Two-sided Dirac bounds for a quark with scalar confinement

In the continuum in three dimensions (ħ = c = 1, unit mass), the radial Dirac equations are G′ + κG/r = (1 + S + E − V)F and F′ − κF/r = (1 + S − E + V)G, with V = −0.7/r and S = 0.05 ln(1 + r). The less singular solution is taken at r = 0. Bound the lowest level above −1 for κ = −1, κ = −2 and κ = 1. Errors are relative to E.

Bounds are rounded outwards (lower ones down, upper ones up). Errors come from the printed numbers.

Eliminating F shows that Q = ∫[(G′ + κG/r)²/(1 + S + E − V) + (1 + S − E + V)G²] dr vanishes on an eigenfunction. Its denominator is positive for E > −1, as V ≤ S. Completing the square with any guess y(r) for −F/G gives Q ≥ ∫(1 + y²)(L − E)G² dr, where L = V + ((1 + S)(1 − y²) + y′ − 2κy/r)/(1 + y²). So E ≥ inf L. Since Q falls as E rises, any G with Q < 0 at a trial energy puts a level below it (Talman's minimax). Averages are taken in G². From a simple start, and with coefficients from convex optimization, each step adds the term that does best and can be rounded and proved in interval arithmetic, with near ties going to the shorter formula. A few of the others, picked by rank, are compared with it, using unrounded and uncertified optima. The tables give L at a few radii, the lower bound's error, and the time to round and prove it. Errors are measured from the middle of a validated node count's interval.

Take κ = −1.
1. With y = 0.42, L = V + (0.8236(1 + S) + 0.84/r)/1.1764 ≥ 0.7381, tightest at r ≈ 0.86.
2. Adding r/(5 + r) removes 95% of the error. That gain would be 99.6% as large with e^(−0.5r) and 47% with 1/(0.5 + r). With y = 0.41 + 0.0608r/(5 + r), y′ + 2y/r = 0.82/r + 0.0608(15 + 2r)/(5 + r)² and L ≥ 0.74552, tightest at r ≈ 0.77 and 3.7.
3. Adding e^(−2r) removes 95% of the error. That gain would be 98% as large with r e^(−r) and 57% with r/(4 + r²). With y = 0.41001 + 0.059846r/(5 + r) − 0.00164e^(−2r), y′ + 2y/r = 0.82002/r + 0.059846(15 + 2r)/(5 + r)² + 0.00328(r − 1)e^(−2r)/r and L ≥ 0.745864, tightest at r ≈ 0.77 and 2.8.
A node count gives 0.7458813 < E < 0.7458814.
step | L(0.2) | L(0.63) | L(1.4) | L(2.5) | L(5) | error | time
1 | 0.7767 | 0.7395 | 0.7408 | 0.7496 | 0.7656 | 1.0% | 10 ms
2 | 0.74963 | 0.74557 | 0.74568 | 0.74565 | 0.74568 | 0.048% | 50 ms
3 | 0.745904 | 0.745866 | 0.745878 | 0.745867 | 0.746165 | 0.0023% | 0.2 s
G = r e^(−0.98r) has ⟨V + S⟩ ≈ −0.64237 and ⟨0.98²/(1.758 + S − V)⟩ ≈ 0.39994, whose sum is below −0.242, so E ≤ 0.758 (1.6%). G = r^0.73 e^(−0.782r) has ⟨V + S⟩ ≈ −0.70603005 and ⟨(0.27/r + 0.782)²/(1.745938 + S − V)⟩ ≈ 0.45196718, whose sum is below −0.254062, so E ≤ 0.745938 (0.0076%). The Schrödinger equation gives about 0.8076, rest mass included, which these bounds exclude even without the node count.

Take κ = −2.
1. With y = 0.22, L = V + (0.9516(1 + S) + 0.88/r)/1.0484 ≥ 1.0155, tightest at r ≈ 3.9.
2. Adding r/(10 + r) removes 97% of the error. That gain would be 98% as large with e^(−0.2r). With y = 0.188 + 0.1057r/(10 + r), y′ + 4y/r = 0.752/r + 0.2114(25 + 2r)/(10 + r)² and L ≥ 1.02062, tightest at r ≈ 2.9 and 9.0.
3. Adding r/√(4 + r²) removes 86% of the error. That gain would be 93% as large with r/(0.25 + r²). With y = 0.1828 + 0.1015r/(10 + r) + 0.00681r/√(4 + r²), y′ + 4y/r = 0.7312/r + 0.203(25 + 2r)/(10 + r)² + 0.02724(5 + r²)/(4 + r²)^(3/2) and L ≥ 1.020768, tightest at r ≈ 2.5 and 6.1.
A node count gives 1.0207923 < E < 1.0207924.
step | L(1) | L(2.8) | L(4.6) | L(7.1) | L(10) | error | time
1 | 1.0785 | 1.0180 | 1.0162 | 1.0222 | 1.0304 | 0.52% | 10 ms
2 | 1.02603 | 1.02062 | 1.02072 | 1.02068 | 1.02065 | 0.017% | 70 ms
3 | 1.020915 | 1.020772 | 1.020777 | 1.020777 | 1.020962 | 0.0024% | 0.2 s
G = r² e^(−0.5r) has ⟨V + S⟩ ≈ −0.08881849 and ⟨0.5²/(2.02087 + S − V)⟩ ≈ 0.10968388, whose sum is below 0.02087, so E ≤ 1.02087 (0.0076%). G = r^2.05 e^(−0.516r) has ⟨V + S⟩ ≈ −0.09042097 and ⟨(0.05/r − 0.516)²/(2.02085 + S − V)⟩ ≈ 0.11127080, whose sum is below 0.02085, so E ≤ 1.02085 (0.0056%).

Take κ = 1.
1. With y = −0.42, L = V + (0.8236(1 + S) + 0.84/r)/1.1764 ≥ 0.73, tightest at r ≈ 0.87.
2. Adding r/(0.5 + r) removes 97% of the error. That gain would be 99% as large with 1/(1 + r). With y = −2.448 + 2.68r/(0.5 + r), y′ − 2y/r = 4.896/r − 5.36(1 + 4r)/(1 + 2r)² and L ≥ 0.9935, tightest at r ≈ 3.2.
3. Adding r/(2 + r) removes 93% of the error. That gain would be 99.7% as large with 1/(1 + r). With y = −2.448 + 2.53r/(0.5 + r) + 0.1968r/(2 + r), y′ − 2y/r = 4.896/r − 5.06(1 + 4r)/(1 + 2r)² − 0.3936(1 + r)/(2 + r)² and L ≥ 1.00228, tightest at r ≈ 1.8 and 5.2.
A node count gives 1.002982 < E < 1.002983.
step | L(0.6) | L(2) | L(3.7) | L(6.1) | L(10) | error | time
1 | 0.74 | 0.75 | 0.76 | 0.77 | 0.79 | 27% | 10 ms
2 | 1.0755 | 1.0010 | 0.9941 | 1.0027 | 1.0171 | 0.95% | 60 ms
3 | 1.0162 | 1.00232 | 1.00247 | 1.00236 | 1.00442 | 0.070% | 0.4 s
G = r² e^(−0.6r) has ⟨V + S⟩ ≈ −0.131060 and ⟨(3/r − 0.6)²/(2.0066 + S − V)⟩ ≈ 0.137618, whose sum is below 0.0066, so E ≤ 1.0066 (0.36%). G = r^1.44 e^(−0.46r) has ⟨V + S⟩ ≈ −0.1450839 and ⟨(2.44/r − 0.46)²/(2.0038 + S − V)⟩ ≈ 0.1488771, whose sum is below 0.0038, so E ≤ 1.0038 (0.082%).

Without the node counts, the best bounds above put E(−2) − E(−1) between 0.27483 and 0.27499, and E(1) − E(−2) between −0.0186 and −0.0169, which fixes the sign of this spin–orbit splitting.